A donor in a parabolic well and a perpendicular magnetic field

The confinement has ω_z = 1, and B = 1 lies along z. In effective atomic units and without spin, H = ½(p + A)² + ½z² − 1/r, with A = (−½y, ½x, 0). Enclose E, the lowest level with L_z = m = −1 and even parity under z → −z, in the 3D continuum.

Bounds, including intermediate ones, are rounded outwards (lower ones down, upper ones up). Gaps and percentages come from the printed numbers.

In this sector H = H₀ − 1/r with H₀ = ½p² + 0.125ρ² + ½z² − 0.5, where ρ² = x² + y². Its transverse frequency is 0.5. Its spectrum in the sector starts at E₀ = 2·0.5 + 0.5·1 − 0.5 = 1.

Dropping the harmonic terms leaves the Coulomb level n = 2, so E ≥ −1/8 − 0.5. By the diamagnetic inequality, 0.355(p + A)² − 1/r ≥ −0.5/0.71. The rest of H is at least 0.4142, so E ≥ −0.2901. The tangent 0.125ρ² ≥ 0.433 − 0.375/ρ² turns |m| = 1 into 0.5 and n into 1.5, so dropping the well in z, E ≥ −0.2893. Giving 0.18p² to the attraction puts its level n = 2 at −0.125/0.36. Then H₀ − 0.18p² starts at 1.5·√0.64 − 0.5 ≥ 0.7000. Together, E ≥ 0.3527. From above, the trial function r e^(−λr) with nℓ = 2p has ⟨H⟩ = 0.5λ² − 0.5λ − 0.5 + 1.5/λ², and λ = 1.5 gives E ≤ 0.5417.

To prove E ≥ ε, show that H − ε has no negative eigenvalue. For a share t of the kinetic energy, write H − ε = [t(p² + λ²)/2 − 1/r] + W. The bracket is diagonal in the Sturmians, which are Coulomb functions with the common exponent λ and ⟨1/r⟩ = 1. Its entries are tλn − 1, with n = radial nodes + ℓ + 1, so only the first few are negative. If W ≥ 0, then W ≥ WP(PWP)⁻¹PW for any projector P (Aronszajn), and with P on a few Sturmians that leaves a finite matrix. For one function φ, with w = ⟨s, Wφ⟩ on each Sturmian s, the determinant changes sign, so that one negative eigenvalue is lifted, if ⟨φ, Wφ⟩ + Σw²/(tλn − 1) < 0. Sturmians left out of a table have w = 0.

Take t = 0.2531, λ = 1.8 and ε = 0.3854. Then H₀ − 0.12655p² starts at 1.5·√0.7469 − 0.5 ≥ 0.79635. That is at least ε + tλ²/2 = 0.795422, so W ≥ 0. For the single Sturmian φ with nℓ = 2p,
  Wφ = [2.68884/r − 2.5054 + 0.125ρ² + ½z²]φ.
The table has each operator's element between s and φ at λ = 1. By scaling, w is their sum with the weights −2.5054/1.8 ≈ −1.39189, 0.125/1.8³ ≈ 0.0214335 and 0.5/1.8³ ≈ 0.0857339, plus 2.68884 for s = φ.
s (nℓ) | overlap | ρ² | z² | w | tλn − 1 | w²/(tλn − 1)
2p | 2 | 12 | 3 | 0.41946 | −0.08884 | −1.9805
3p | −1 | −18 | −9/2 | 0.62028 | 0.36674 | 1.0491
4p | 0 | 18√10/5 | 9√10/10 | 0.48801 | 0.82232 | 0.28961
4f | 0 | −8√15/5 | 8√15/5 | 0.39846 | 0.82232 | 0.19308
5p | 0 | −6√5/5 | −3√5/10 | −0.11502 | 1.2779 | 0.010353
5f | 0 | 2√30/5 | −2√30/5 | −0.14088 | 1.2779 | 0.015531
The last column and ⟨φ, Wφ⟩ = 0.41946 add up to −0.0034 < 0. That lifts the bracket's only negative entry, so E ≥ 0.3854.

Now P takes all Sturmians with n ≤ N. The upper bound is Rayleigh–Ritz's in the same shells, with its own λ, and both are checked in interval arithmetic.
N | functions | λ | t | lower | upper | gap/binding | seconds, given λ
2 | 1 | 1.7 | 0.2721 | 0.386 | 0.55 | 0.27 | 0.01
3 | 2 | 2.4 | 0.167 | 0.3875 | 0.464 | 0.13 | 0.01
4 | 4 | 1.9 | 0.2335 | 0.3917 | 0.409 | 0.028 | 0.01
6 | 9 | 1.9 | 0.2333 | 0.39231 | 0.3943 | 0.0033 | 0.01
8 | 16 | 2.5 | 0.1555 | 0.392512 | 0.392702 | 3.1e-4 | 0.02
11 | 30 | 2.5 | 0.1554 | 0.392582 | 0.3926040 | 3.6e-5 | 0.02
15 | 56 | 2.5 | 0.1554 | 0.39260245 | 0.39260275 | 4.9e-7 | 0.03
The binding energy obeys 0.60739725 ≤ E₀ − E ≤ 0.60739755, and relative gaps use its lower end. The earlier lower bounds fall short of the best upper one by 168% (free atom), 112% (diamagnetic inequality), 112% (tangent), 6.6% (shared kinetic energy) and 1.2% (one-function projection). For a host like InAs (mass 0.023, permittivity 15) the energy unit is 2.78 meV, so this level lies about 1.69 meV below E₀ at 0.553 T.

Keeping only the lowest angular momenta, at N = 11 and the same λ, with t searched afresh:
max ℓ | its weight in ψ at N = 15 (uncertified) | lower | upper
1 | 0.9735 | 0.3909 | 0.444
3 | 0.0257 | 0.39251 | 0.3952
5 | 7.5e-4 | 0.392512 | 0.39272
7 | 2.2e-5 | 0.392568 | 0.3926079

The best Ritz function's moments (uncertified), with the first trial's in brackets, are ⟨1/r⟩ ≈ 0.655 (0.750), ⟨ρ²⟩ ≈ 3.07 (2.67) and ⟨z²⟩ ≈ 0.452 (0.667).

Varying a factor on the confining frequencies:
factor | E₀ | binding at least | at most
0.3 | 0.65 | 0.54536 | 0.54537
0.7 | 0.85 | 0.58960 | 0.58961
1 | 1 | 0.60739 | 0.60740
1.4 | 1.2 | 0.62292 | 0.62297

The sector's lowest level of H + gρ² is concave in g, and its slope is the mean ⟨ρ²⟩. So the chords between lower bounds at ±g and E ≤ 0.39260275 enclose that mean.
g | lower at g | lower at −g | mean ≥ | ≤
0.04 | 0.50847004 | 0.26021131 | 2.89 | 3.31
0.004 | 0.40481698 | 0.38022704 | 3.053 | 3.094
0.0004 | 0.39383103 | 0.39137225 | 3.0707 | 3.0763
The magnetic moment is −dE/dB = 0.5 − 0.25⟨ρ²⟩, so it lies between −0.2691 and −0.2676.